A sum of squares for two coupled anharmonic coordinates

(a) A particle in two dimensions has H = −∇² + V with V = x⁴/4 + x²y²/4 + y⁴/2 + y² (ħ²/2m = 1). E₀ is its lowest energy. Enclose E₀ between a sum of squares and a Gaussian.
(b) As in (a), with V = x⁴/4 + x²y² + y⁴/2 + y².
(c) As in (a), with V = x⁴/4 + 2x²y² + y⁴/2 + y².

Bounds are rounded outwards (lower ones down, upper ones up). Gaps and percentages come from the rounded numbers as printed.

(a) For any real vector field W, H = ΣAᵢ†Aᵢ + U with Aᵢ = ∂ᵢ + Wᵢ and U = V + div W − |W|². So E₀ ≥ min U.

W = (2x/3, 2y/3) has div W = 4/3 and |W|² = 4x²/9 + 4y²/9, so
  U = x⁴/4 + x²y²/4 + y⁴/2 − 4x²/9 + 5y²/9 + 4/3
    = (1/4)(x² + y²/2 − 8/9)² + (7/16)(y² − 16/63)² + y² + 628/567
and E₀ ≥ 628/567 > 1.10.

W = (2x/3, 4y/3) has div W = 2 and |W|² = 4x²/9 + 16y²/9, so
  U = x⁴/4 + x²y²/4 + y⁴/2 − 4x²/9 − 7y²/9 + 2
    = (1/4)(x² + y²/2 − 8/9)² + (7/16)(y² − 40/63)² + 922/567
and E₀ ≥ 922/567 > 1.62.

Upper bound. Let ψ² be Gaussian with variances (α, β) and mean 0, so that its kinetic energy is 1/(4α) + 1/(4β). Here ⟨V⟩ = 3α²/4 + αβ/4 + 3β²/2 + β. With α = 1/2 and β = 1/3, E₀ ≤ (1/2 + 3/4) + (3/16 + 1/24 + 1/6 + 1/3) = 95/48 < 1.98.

So 1.62 ≤ E₀ ≤ 1.98, a gap of 18% of the zero-point energy. Numerically (uncertified) E₀ ≈ 1.958. On the same scale the lower bounds 1.10 and 1.62 miss it by 44% and 17%, and the upper by 1.1%.

(b) W = (2x/3, 2y/3) has div W = 4/3 and |W|² = 4x²/9 + 4y²/9, so
  U = x⁴/4 + x²y² + y⁴/2 − 4x²/9 + 5y²/9 + 4/3
    = (1/4)(x² + y² − 8/9)² + y⁴/4 + x²y²/2 + y² + 92/81
and E₀ ≥ 92/81 > 1.135.

W = (7x/10, 13y/10) has div W = 2 and |W|² = 49x²/100 + 169y²/100, so
  U = x⁴/4 + x²y² + y⁴/2 − 49x²/100 − 69y²/100 + 2
    = (1/4)(x² + 7y²/5 − 49/50)² + (1/100)(y² − 1/5)² + 3x²y²/10 + 3519/2000
and E₀ ≥ 3519/2000 > 1.759.

Upper bound. Here ⟨V⟩ = 3α²/4 + αβ + 3β²/2 + β. With α = 1/2 and β = 1/3, E₀ ≤ (1/2 + 3/4) + (3/16 + 1/6 + 1/6 + 1/3) = 101/48 < 2.105.

So 1.759 ≤ E₀ ≤ 2.105, a gap of 17% of the zero-point energy. Numerically (uncertified) E₀ ≈ 2.0832. On the same scale the lower bounds 1.135 and 1.759 miss it by 46% and 16%, and the upper by 1.0%.

(c) W = (2x/3, 2y/3) has div W = 4/3 and |W|² = 4x²/9 + 4y²/9, so
  U = x⁴/4 + 2x²y² + y⁴/2 − 4x²/9 + 5y²/9 + 4/3
    = (1/4)(x² − 8/9)² + (1/2)(y² − 4/9)² + 2x²y² + y² + 28/27
and E₀ ≥ 28/27 > 1.03.

W = (4x/5, 7y/5) has div W = 11/5 and |W|² = 16x²/25 + 49y²/25, so
  U = x⁴/4 + 2x²y² + y⁴/2 − 16x²/25 − 24y²/25 + 11/5
    = (1/4)(x² + 4y²/3 − 32/25)² + (1/18)(y² − 24/25)² + 4x²y²/3 + 1087/625
and E₀ ≥ 1087/625 > 1.73.

Upper bound. Here ⟨V⟩ = 3α²/4 + 2αβ + 3β²/2 + β. With α = 4/9 and β = 1/4, E₀ ≤ (9/16 + 1) + (4/27 + 2/9 + 3/32 + 1/4) = 1967/864 < 2.28.

So 1.73 ≤ E₀ ≤ 2.28, a gap of 25% of the zero-point energy. Numerically (uncertified) E₀ ≈ 2.219. On the same scale the lower bounds 1.03 and 1.73 miss it by 54% and 22%, and the upper by 2.7%.